Bounds on the addition energy of a sawtooth ring of 4 triangles in the extended Hubbard model

The eight sites have one orbital each, and the 12 bonds are 1–2–3–4, 1–4, 1–5, 1–6, 2–5, 2–7, 3–7, 3–8, 4–6 and 4–8. The Hamiltonian is H = −t Σ hᵢⱼ + U Σ nᵢ↑nᵢ↓ + V Σ (nᵢ − 1)(nⱼ − 1), where hᵢⱼ = Σσ (c†ᵢσ cⱼσ + h.c.) hops along a bond. Here t = 1, U = 4 and V = 2 on the bonds, so energies are in units of t.

E(N) is the lowest energy of this finite lattice model with N electrons and any spin. We bound Δ = E(10) + E(8) − 2E(9).

Bounds are rounded outwards (lower ones down, upper ones up). Differences and percentages come from the printed numbers.

The one-electron levels are −3.2361, −1.4142 (twice), 0, 1.2361, 1.4142 (twice) and 2, so nine free electrons leave an open shell, with one in the orbital at 1.2361. Site by site, the frontier orbital is (0.26, 0.26, 0.26, 0.26, −0.43, −0.43, −0.43, −0.43) at 1.2361. The interaction alone is least for occupations such as 20201111, 21201111 and 21211111, with 8, 9 and 10 electrons.

energy | N = 8 | N = 9 | N = 10 | second difference
free electrons | −12.1290 | −10.8929 | −9.6568 | 0.0000
least interaction energy | 0 | 4 | 8 | 0
best determinant found (upper bounds) | −7.337 | −3.928 | 0.000 | 0.519
Lanczos vector (upper bounds) | −8.185 | −4.659 | −0.447 | 0.686

The Lanczos vectors have spins 0, 1/2 and 0. To prove Δ > 0, lower bounds on E(8) and E(10) must add up to more than 2×(−4.659) = −9.318. For each N we minimize ⟨H⟩ over moments for which ⟨A†B⟩ is a positive semidefinite matrix and ⟨A†(Σnᵢ − N)⟩ = 0, averaging over the eight permutations of the sites that preserve H, and verify the dual solution in interval arithmetic. For N = 9 every multiplet has a member with total Sᶻ = ½, so that is fixed too. Rung 0 draws A and B from 1, cᵢσ, nᵢ, nᵢ↑nᵢ↓, cᵢ↑cᵢ↓ and the spins Sᵢ, and each later rung adds a family, all together with adjoints, spin-rotated images and i ↔ j.

rung | added | most moments | seconds | E(8) ≥ | E(9) ≥ | E(10) ≥ | Δ ≥ | Δ ≤
0 | – | 72 | 0.1 | −11.953 | −7.601 | −2.657 | −5.292 | 6.570
1 | nᵢ↓cᵢ↑ on the 8 sites | 100 | 0.1 | −10.513 | −7.134 | −2.567 | −3.762 | 5.636
2 | c†c and cc on all 28 pairs (the D, Q and G conditions) | 504 | 1.4 | −8.465 | −5.002 | −0.653 | 0.200 | 1.372
3 | Sᶻᵢcⱼ↑ + S⁻ᵢcⱼ↓ on the 12 bonds | 607 | 1.5 | −8.465 | −5.002 | −0.653 | 0.200 | 1.372
4 | nᵢcⱼ↑ on the 12 bonds | 794 | 2.1 | −8.399 | −4.956 | −0.607 | 0.312 | 1.280
5 | c†ⱼ↓cᵢ↑cᵢ↓ on the 12 bonds | 1052 | 3.9 | −8.391 | −4.948 | −0.603 | 0.324 | 1.264
6 | Sᶻᵢcₖ↑ + S⁻ᵢcₖ↓ on the 14 pairs i, k two bonds apart | 1480 | 10 | −8.367 | −4.924 | −0.583 | 0.368 | 1.216

Rung 2 is the first to prove Δ > 0. By the last, nine electrons are favoured over both 8 and 10 for every chemical potential between −4.659 + 8.367 = 3.708 and −0.583 + 4.659 = 4.076. The last brackets on the three energies are 0.182, 0.265 and 0.136 wide, which makes that on Δ 0.848 wide, or 124% of the trial states' |Δ|.

Rung 6 gives these bounds when it is told less about the sector.

rung 6 with | E(8) ≥ | E(9) ≥ | E(10) ≥ | Δ ≥ | Δ ≤
no condition on Sᶻ | −8.367 | −4.994 | −0.583 | 0.368 | 1.356
only ⟨Σnᵢ⟩ = N | −8.369 | −5.003 | −0.615 | 0.334 | 1.374

These are some of the last rung's uncertified moments, with the symmetry-averaged trial states' in brackets.

moment | N = 8 | N = 9 | N = 10
⟨n₁⟩ | 0.911 (0.904) | 0.966 (0.953) | 0.994 (0.980)
⟨n₅⟩ | 1.089 (1.096) | 1.284 (1.298) | 1.506 (1.520)
Σ⟨nᵢ↑nᵢ↓⟩ | 1.528 (1.600) | 2.082 (2.160) | 2.947 (2.978)

Around other electron numbers, rung 6 gives:

N | E(N) ≥ | E(N) ≤ | Δ ≥ | trial Δ | Δ ≤
5 | −8.922 | −8.833 | – | – | –
6 | −10.638 | −10.556 | 2.183 | 2.413 | 2.577
7 | −10.007 | −9.866 | 0.727 | 0.991 | 1.273
8 | −8.367 | −8.185 | 1.439 | 1.845 | 2.209
9 | −4.924 | −4.659 | 0.368 | 0.686 | 1.216
10 | −0.583 | −0.447 | 1.000 | 1.551 | 1.823
11 | 5.030 | 5.316 | 0.413 | 0.618 | 1.190
12 | 11.628 | 11.697 | 1.412 | 1.816 | 1.954
13 | 19.776 | 19.894 | – | – | –